Enclosing the natural occupation numbers of GeH₂⁺

GeH₂⁺ lies in the yz plane, with z pointing from Ge along the bisector of its two equal bonds. It has Ge–H = 1.57 Å and ∠HGeH = 120°. Ĥ is the Coulomb Hamiltonian of 5 electrons (28 more are frozen) in 6 orbitals: 8a₁² 4b₂² 9a₁¹ of Hartree–Fock (ROHF) in cc-pVDZ, and the 3 virtual combinations closest to the STO-3G space. Its rounded integrals define a finite-basis problem, not the continuum one. Energies are in mEh, with totals counted from E(ROHF) = −2076.150 Eh. The spin-averaged Fock levels are 8a₁ −948 (66% on Ge), 4b₂ −747 (56% on H), 9a₁ −442 (87% on Ge), 4b₁ −186 (100% on Ge), 10a₁ 75 (53% on H) and 5b₂ 178 (56% on Ge). Percentages are uncertified weights of orbitals on sets of like atoms and, below, of vectors in excitations i → a of the ROHF determinant (only the largest are listed).

ψ is the lowest of 59 ²A₁ states (in C₂v), and n₁ ≥ … ≥ n₆ are the eigenvalues of its spin-summed one-electron density matrix. Given sharp floors L under its energy and β under the next level, bound them from the energies E and occupations of trial states φ: configuration interaction truncated by excitation rank. Bounds are rounded outwards. Widths are taken from the printed bounds; other table entries, intermediate steps and diagnostics use unrounded values.

As an exception, sums of occupations come from their rounded bounds. The margin (±) from Weyl's inequality is rounded up.

The second ²A₁ level (40% 9a₁ → 10a₁), rounded down, is β = 270. A verified Cholesky factorization of Ĥ − β plus a rank-one term proves that only ψ lies below it (this step needs the whole matrix, and is not timed below). A converged Temple bound gives L ≈ −37.2813. By Eckart, the angle between φ and ψ has sin²θ ≤ (E − L)/(β − L). Half of any orbital's occupation is a probability, sin²α, and no measurement separates two states by more than their angle, so α moves by at most θ. By min–max this holds for each n_k.

CISD lies 1.1390 above L, so θ ≤ arcsin √(1.1390/307.281) ≈ 0.0610. Its n₄ = 0.0296 has α = 0.1219, so ψ's lies between 2 sin²(0.1219 − θ) and 2 sin²(0.1219 + θ), in [0.007, 0.067]. Its n₂ = 1.9646 has α = 1.4373, so ψ's lies between 2 sin²(1.4373 − θ) and 2 sin²(1.4373 + θ), in [1.925, 1.990]. Weyl's inequality with the trace distance gives only n₄ = 0.0296 ± 0.122, which does not even prove it positive. The last column divides by the uncertified true n₄ = 0.0320.
φ | dimension | ms to find φ | E − L | θ ≤ | true θ (uncertified) | n₂ of φ | of ψ | n₄ of φ | of ψ | width/n₄
ROHF | 1 | <0.1 | 37.3 | 0.356 | 0.20 | 2 | [1.757, 2] | 0 | [0, 0.243] | 7.6
CIS | 7 | 0.5 | 35.6 | 0.348 | 0.19 | 1.9979 | [1.724, 2] | 0.0021 | [0, 0.276] | 8.6
CISD | 27 | 0.5 | 1.14 | 0.0610 | 0.028 | 1.9646 | [1.925, 1.990] | 0.0296 | [0.007, 0.067] | 1.9
CISDT | 48 | 0.6 | 0.452 | 0.0384 | 0.015 | 1.9625 | [1.938, 1.981] | 0.0310 | [0.014, 0.053] | 1.2
CISDTQ | 58 | 0.9 | 0.00687 | 0.00473 | 0.0017 | 1.9613 | [1.9586, 1.9639] | 0.0320 | [0.0296, 0.0344] | 0.15

With CISDTQ's θ ≤ 0.00473:
occupation | φ's natural orbital | in φ | α | in ψ
n₁ | 100% 8a₁ | 1.9721 | 1.4523 | [1.9697, 1.9743]
n₂ | 100% 4b₂ | 1.9613 | 1.4312 | [1.9586, 1.9639]
n₃ | 100% 9a₁ | 0.9990 | 0.7849 | [0.989, 1.009]
n₄ | 100% 10a₁ | 0.0320 | 0.1267 | [0.0296, 0.0344]
n₅ | 100% 5b₂ | 0.0214 | 0.1037 | [0.0195, 0.0235]
n₆ | 100% 4b₁ | 0.0143 | 0.0847 | [0.0127, 0.0160]

The weak occupations, from n₄ on, add up to [0.061, 0.074], while 5 less the others gives [0.052, 0.083]. Between 0.02 and 1.98, a common rule for choosing active orbitals, lie n₁ to n₄, and n₅ remains undecided. Lowering L by 0.1 would widen n₄ to [0.023, 0.042], by 1 to [0.009, 0.067] and by 10 to [0, 0.181].

Varying ∠HGeH, with new orbitals, CISDTQ gives:
∠HGeH | E − L | β − L | θ ≤ | n₂ of φ | of ψ | n₄ of φ | of ψ
90° | 0.00967 | 290 | 0.00578 | 1.9570 (4b₂) | [1.9536, 1.9604] | 0.0301 (5b₂) | [0.0273, 0.0331]
120° | 0.00687 | 307 | 0.00473 | 1.9613 (4b₂) | [1.9586, 1.9639] | 0.0320 (10a₁) | [0.0296, 0.0344]
140° | 0.00612 | 245 | 0.00501 | 1.9594 (4b₂) | [1.9565, 1.9622] | 0.0388 (10a₁) | [0.0360, 0.0416]
160° | 0.00482 | 163 | 0.00545 | 1.9530 (4b₂) | [1.9496, 1.9563] | 0.0505 (10a₁) | [0.0471, 0.0541]